Certified correlations of the spin-(5/2, 1) Heisenberg bond-alternating chain

Each cell n ∈ ℤ has spins aₙ and bₙ of lengths 5/2 and 1 (ħ = 1), and

H = Σₙ [aₙ·bₙ + 0.75 bₙ·aₙ₊₁].

Bound the mean of O = aₙ·bₙ, averaged over n, in every ground state, and then other correlations.

Bounds are rounded outwards (lower ones down, upper ones up). Widths come from the printed bounds.

The spectrum of O runs from −3.5 to 2.5. A matrix-product state of bond dimension χ = 48 has energy at most U = −5.1925 per cell. A ground state of H is a trial state for H + tΣₙO, so if that operator's energy is at least L(t), then t⟨O⟩ ≥ L(t) − U.

For t = 1, that operator is the sum of the translates of

K = 2 a₁·b₁ + 0.75 b₁·a₂.

For total spin 4, with a₁ + b₁ of length 3/2, 5/2 or 7/2, the matrix is [[−65/8, √42/4, 0], [√42/4, −53/28, 5√66/28], [0, 5√66/28, 253/56]]. The lowest sectors of K begin at −6.509 for total spin 2, −7.482 for 3 and −8.5303 for 4. So ⟨O⟩ ≥ (−8.531 + 5.1925)/1 ≥ −3.339.

For t = −0.5, take

K = 0.5 a₁·b₁ + 0.75 b₁·a₂.

For total spin 4, with a₁ + b₁ of length 3/2, 5/2 or 7/2, the matrix is [[−23/8, √42/4, 0], [√42/4, −11/28, 5√66/28], [0, 5√66/28, 43/56]]. The lowest sectors of K begin at −2.590 for total spin 2, −3.179 for 3 and −3.7745 for 4. The lowest is a root of 256λ³ + 640λ² − 1564λ − 1255. So ⟨O⟩ ≤ (−3.775 + 5.1925)/(−0.5) ≤ −2.835.

Averaged over translations, any state's density matrix on the consecutive sites a₁, b₁, a₂, b₂, a₃, b₃ (written a₁…b₃) has equal marginals on its first and last four spins. Minimizing the energy over all such matrices, at round values of t picked with hindsight from the optimization below, gives:

t | L(t) | ⟨O⟩
−0.5 | −3.730 | ≤ −2.925
−0.2 | −4.5952 | ≤ −2.986
−0.1 | −4.8975 | ≤ −2.950
0.1 | −5.5165 | ≥ −3.240
0.2 | −5.8317 | ≥ −3.196
0.5 | −6.795 | ≥ −3.205

With t optimized for each side (in places only coarsely), and shown rounded, the interval closes as follows. Each row rests on separate certificates, which are not printed. Widths are fractions of the operator's spectral range.

best cluster tried of each length, by L(0) | L(0) | best t found (lower, upper) | ⟨O⟩ | width | time
a₁b₁a₂ | −5.268 | 0.91, −0.45 | −3.338 to −2.838 | 8.3% | 0.5 s
a₁…b₂ | −5.266 | 0.92, −0.448 | −3.313 to −2.838 | 7.9% | 0.1 s
a₁…a₃ | −5.222 | 0.45, −0.363 | −3.225 to −2.922 | 5.1% | 0.4 s
a₁…b₃ | −5.205 | 0.278, −0.213 | −3.192 to −2.987 | 3.4% | 3 s

Without any U, a₁…b₃ allows −3.5 to 2.5; with U = −4.37499 (χ = 1), −3.5 to −1.773; with U = −5.125 (χ = 2), −3.314 to −2.792; with U = −5.1897 (χ = 4), −3.201 to −2.974.

The same method bounds other means. The last two columns, from the density matrix that gives L(0) and from the trial state, are uncertified.

operator | spectral range | proved on a₁…b₃ | width | at L(0) | trial state
aₙ·bₙ | 6 | −3.192 to −2.987 | 3.4% | −3.096 | −3.094
bₙ·aₙ₊₁ | 6 | −2.941 to −2.668 | 4.6% | −2.812 | −2.798
(aₙ·bₙ)² | 11.25 | 10.147 to 10.945 | 7.1% | 10.566 | 10.556
(bₙ·aₙ₊₁)² | 11.25 | 9.124 to 10.038 | 8.1% | 9.596 | 9.551
aₙ·aₙ₊₁ | 15 | 5.797 to 6.070 | 1.8% | 5.950 | 5.866
bₙ·bₙ₊₁ | 3 | 0.824 to 0.929 | 3.5% | 0.882 | 0.851
aₙ·bₙ₊₁ | 6 | −2.348 to −1.968 | 6.3% | −2.174 | −2.048
bₙ·aₙ₊₂ | 6 | −2.348 to −1.928 | 7.0% | −2.174 | −2.009
aₙ·aₙ₊₂ | 15 | 5.323 to 6.070 | 5.0% | 5.950 | 5.437

These averages over n have consequences. The spins aₙ and bₙ are entangled for at least some n, as −2.987 < −2.5, the limit for separable states. The spins bₙ and aₙ₊₁ are entangled for at least some n, as −2.668 < −2.5.